Handy–Bessis bounds for the potential 5/r + 0.1r (two dimensions, ℓ = 0)

A particle in two dimensions has H = p² + V(r), with V = 5/r + 0.1r and ħ = 2m = 1. Its angular momentum is ℓ = 0. Bound the lowest level of this sector, E₀.

Bounds, including derived ones, are rounded outwards (lower ones down, upper ones up). Widths and widening factors come from the printed numbers.

The reduced radial function u obeys −u″ + Uu = Eu, with U = −0.25r⁻² + 5r⁻¹ + 0.1r, and vanishes at the origin like √r. The lowest state has no node, so μₜ = ∫rᵗ Gu dr, with G = √r, are the moments of a positive measure. For a test function Gh, (H − E)Gh = GR with
  R = −h″ − r⁻¹h′ + (0.1r + 5r⁻¹ − E)h.
At E = E₀, ∫GRu dr = 0. Taking h = rᵗ gives
  0.1μₜ₊₁ − Eμₜ + 5μₜ₋₁ − t²μₜ₋₂ = 0
With μ₀ = 1, in terms of E and μ₁,
  μ₋₁ = 0.2E − 0.02μ₁
  μ₂ = −50 + 2E − 0.2μ₁ + 10Eμ₁
  μ₃ = 40 − 500E + 20E² − 50μ₁ − 2Eμ₁ + 100E²μ₁
  μ₄ = 2500 + 300E − 5000E² + 200E³ + 100μ₁ − 1000Eμ₁ − 20E²μ₁ + 1000E³μ₁
  μ₅ = −10000 + 50320E + 2000E² − 50000E³ + 2000E⁴ + 2468μ₁ + 2700Eμ₁ − 15000E²μ₁ − 200E³μ₁ + 10000E⁴μ₁

Their Hankel matrix must be positive, also when weighted by r⁻¹. For instance,
  μ₂ − μ₁² = −50 + 2E − 0.2μ₁ + 10Eμ₁ − μ₁² ≥ 0
  μ₁μ₃ − μ₂² = −2500 + 200E − 4E² + 20μ₁ + 500.8Eμ₁ − 20E²μ₁ − 50.04μ₁² + 2Eμ₁² ≥ 0
Where that fails, some h has R > 0, which the integral above forbids at E₀. At E = 1.43,
  h = r³ − 40r² + 400r + 1000
  h′ = 3r² − 80r + 400
  h″ = 6r − 80
  R = 0.1r⁴ − 5.43r³ + 102.2r² − 681r + 730 + 4600r⁻¹
R is positive for r > 0, with minimum 5.3 at r ≈ 7.08. As h > 0 too, the local energy E + R/h exceeds E, and E₀ > 1.43 (Barta).
At E = 1.6,
  h = r⁵ − 50r⁴ + 870r³ − 5750r² + 8600r + 5000
  h′ = 5r⁴ − 200r³ + 2610r² − 11500r + 8600
  h″ = 20r³ − 600r² + 5220r − 11500
  R = 0.1r⁶ − 6.6r⁵ + 172r⁴ − 2242r³ + 15210r² − 49840r + 58000 + 16400r⁻¹
R is positive for r > 0, with minimum 30 at r ≈ 11.0. Here h changes sign at r ≈ 2.83 and 13.1. Kept only where h < 0, so that hR < 0, the test function is a trial state of energy below E, so E₀ < 1.6.
The table has the best bounds found as more moments are used, each with an exactly checked h. Diagonalization guides the search for E. The interval's width is relative to the first excitation energy in this sector, E₁ − E₀ ≈ 0.225.

moments up to | matrix size | E₀ | width | seconds
r² | 2 | ≥ 1.41 | — | 0.02
r⁴ | 3 | ≥ 1.46 | — | 0.03
r⁶ | 4 | [1.47, 1.59] | 0.53 | 0.04
r⁸ | 5 | [1.514, 1.59] | 0.34 | 0.04
r¹⁰ | 6 | [1.523, 1.536] | 0.058 | 0.05
r¹² | 7 | [1.5262, 1.5305] | 0.019 | 0.06
r¹⁴ | 8 | [1.52898, 1.5304] | 0.0063 | 0.07
r¹⁶ | 9 | [1.52935, 1.52958] | 0.0010 | 0.09
r²⁰ | 11 | [1.529444, 1.529461] | 7.6×10⁻⁵ | 0.1
r²⁴ | 13 | [1.5294503, 1.52945139] | 4.8×10⁻⁶ | 0.2
r²⁸ | 15 | [1.529451024, 1.529451074] | 2.2×10⁻⁷ | 0.2

With moments up to r¹⁰: leaving out the matrix weighted by r⁻¹ widens the interval to [1.523, 1.543], by a factor of 1.5. Any positive factor may multiply both the measure and the test function, which changes the recursion. With moments up to r¹⁰, and factors scaled to the diagonalized state's size:

factor | E₀ | width
exp(−0.05r) | [1.522, 1.5344] | 0.055
exp(−0.13r) | [1.522, 1.5315] | 0.042
exp(−0.3r) | [1.5280, 1.5337] | 0.025

With the factor exp(−0.3r),
  R = −h″ + (0.6 − r⁻¹)h′ + (0.1r − 0.09 + 5.3r⁻¹ − E)h
  0.1μₜ₊₁ − [0.09 + E]μₜ + 0.1(6t + 53)μₜ₋₁ − t²μₜ₋₂ = 0
At E = 1.51,
  h = r⁵ − 34r⁴ + 360r³ − 1130r² + 1300r + 1100
  h′ = 5r⁴ − 136r³ + 1080r² − 2260r + 1300
  h″ = 20r³ − 408r² + 2160r − 2260
  R = 0.1r⁶ − 5r⁵ + 98.7r⁴ − 975.8r³ + 5038r² − 12555r + 10430 + 4530r⁻¹
R is positive for r > 0, with minimum 26 at r ≈ 7.81. Also h > 0, so E₀ > 1.51.
At E = 1.536,
  h = r⁷ − 50r⁶ + 900r⁵ − 6650r⁴ + 16300r³ − 12000r² − 50000r + 84000
  h′ = 7r⁶ − 300r⁵ + 4500r⁴ − 26600r³ + 48900r² − 24000r − 50000
  h″ = 42r⁵ − 1500r⁴ + 18000r³ − 79800r² + 97800r − 24000
  R = 0.1r⁸ − 6.626r⁷ + 180.8r⁶ − 2622.4r⁵ + 21712.9r⁴ − 101408.8r³ + 236642r² − 135000r − 383584 + 495200r⁻¹
R is positive for r > 0, with minimum 320 at r ≈ 5.83. Here h changes sign at r ≈ 1.71 and 15.4, so E₀ < 1.536.

moments up to | E₀ with this factor | width | seconds
r² | ≥ 1.42 | — | 0.02
r⁴ | [1.46, 1.76] | 1.3 | 0.04
r⁶ | [1.513, 1.63] | 0.52 | 0.04
r⁸ | [1.514, 1.5340] | 0.089 | 0.04
r¹⁰ | [1.5280, 1.5337] | 0.025 | 0.05
r¹² | [1.5288, 1.52986] | 0.0047 | 0.07
r¹⁴ | [1.52935, 1.52953] | 8.0×10⁻⁴ | 0.07
r¹⁶ | [1.529443, 1.529490] | 2.1×10⁻⁴ | 0.08
r²⁰ | [1.5294505, 1.5294518] | 5.8×10⁻⁶ | 0.1
r²⁴ | [1.529450996, 1.529451049] | 2.4×10⁻⁷ | 0.2

Together, these bounds put E₀ in [1.529451024, 1.529451049].

Let E* be the lowest level for ℓ = 1. With test functions r^(3/2) exp(−0.3r) h,
  R = −h″ + (0.6 − 3r⁻¹)h′ + (0.1r − 0.09 + 5.9r⁻¹ − E)h
  0.1μₜ₊₁ − [0.09 + E]μₜ + 0.1(6t + 59)μₜ₋₁ − t(t + 2)μₜ₋₂ = 0
  μ₋₁ = (9 + 100E − 10μ₁)/590
  μ₂ = (−38080 + 3000E + 231μ₁ + 5900Eμ₁)/590
  μ₃ = (129280 − 3781000E + 300000E² − 416821μ₁ + 76200Eμ₁ + 590000E²μ₁)/5900
At E = 1.54,
  h = r⁷ − 100r⁶ + 3700r⁵ − 61000r⁴ + 434000r³ − 1000000r² + 1000000r + 1000000
  h′ = 7r⁶ − 600r⁵ + 18500r⁴ − 244000r³ + 1302000r² − 2000000r + 1000000
  h″ = 42r⁵ − 3000r⁴ + 74000r³ − 732000r² + 2604000r − 2000000
  R = 0.1r⁸ − 11.63r⁷ + 543.1r⁶ − 13144r⁵ + 180560r⁴ − 1443220r³ + 6535800r² − 15140000r + 12870000 + 2900000r⁻¹
R is positive for r > 0, with minimum 4500 at r ≈ 7.98. Also h > 0, so E* > 1.54.
At E = 1.556,
  h = r⁷ + 200r⁶ − 12000r⁵ + 240000r⁴ − 2080000r³ + 7900000r² − 17400000r + 15300000
  h′ = 7r⁶ + 1200r⁵ − 60000r⁴ + 960000r³ − 6240000r² + 15800000r − 17400000
  h″ = 42r⁵ + 6000r⁴ − 240000r³ + 2880000r² − 12480000r + 15800000
  R = 0.1r⁸ + 18.354r⁷ − 1519.1r⁶ + 45589r⁵ − 719440r⁴ + 6625680r³ − 36519400r² + 117460400r − 201483800 + 142470000r⁻¹
R is positive for r > 0, with minimum 8500 at r ≈ 5.95. Here h changes sign at r ≈ 1.74 and 15.2, so E* < 1.556.
Moments up to r²⁴ put E* in [1.549139956, 1.549139974], and E* − E₀ in [0.019688907, 0.019688950].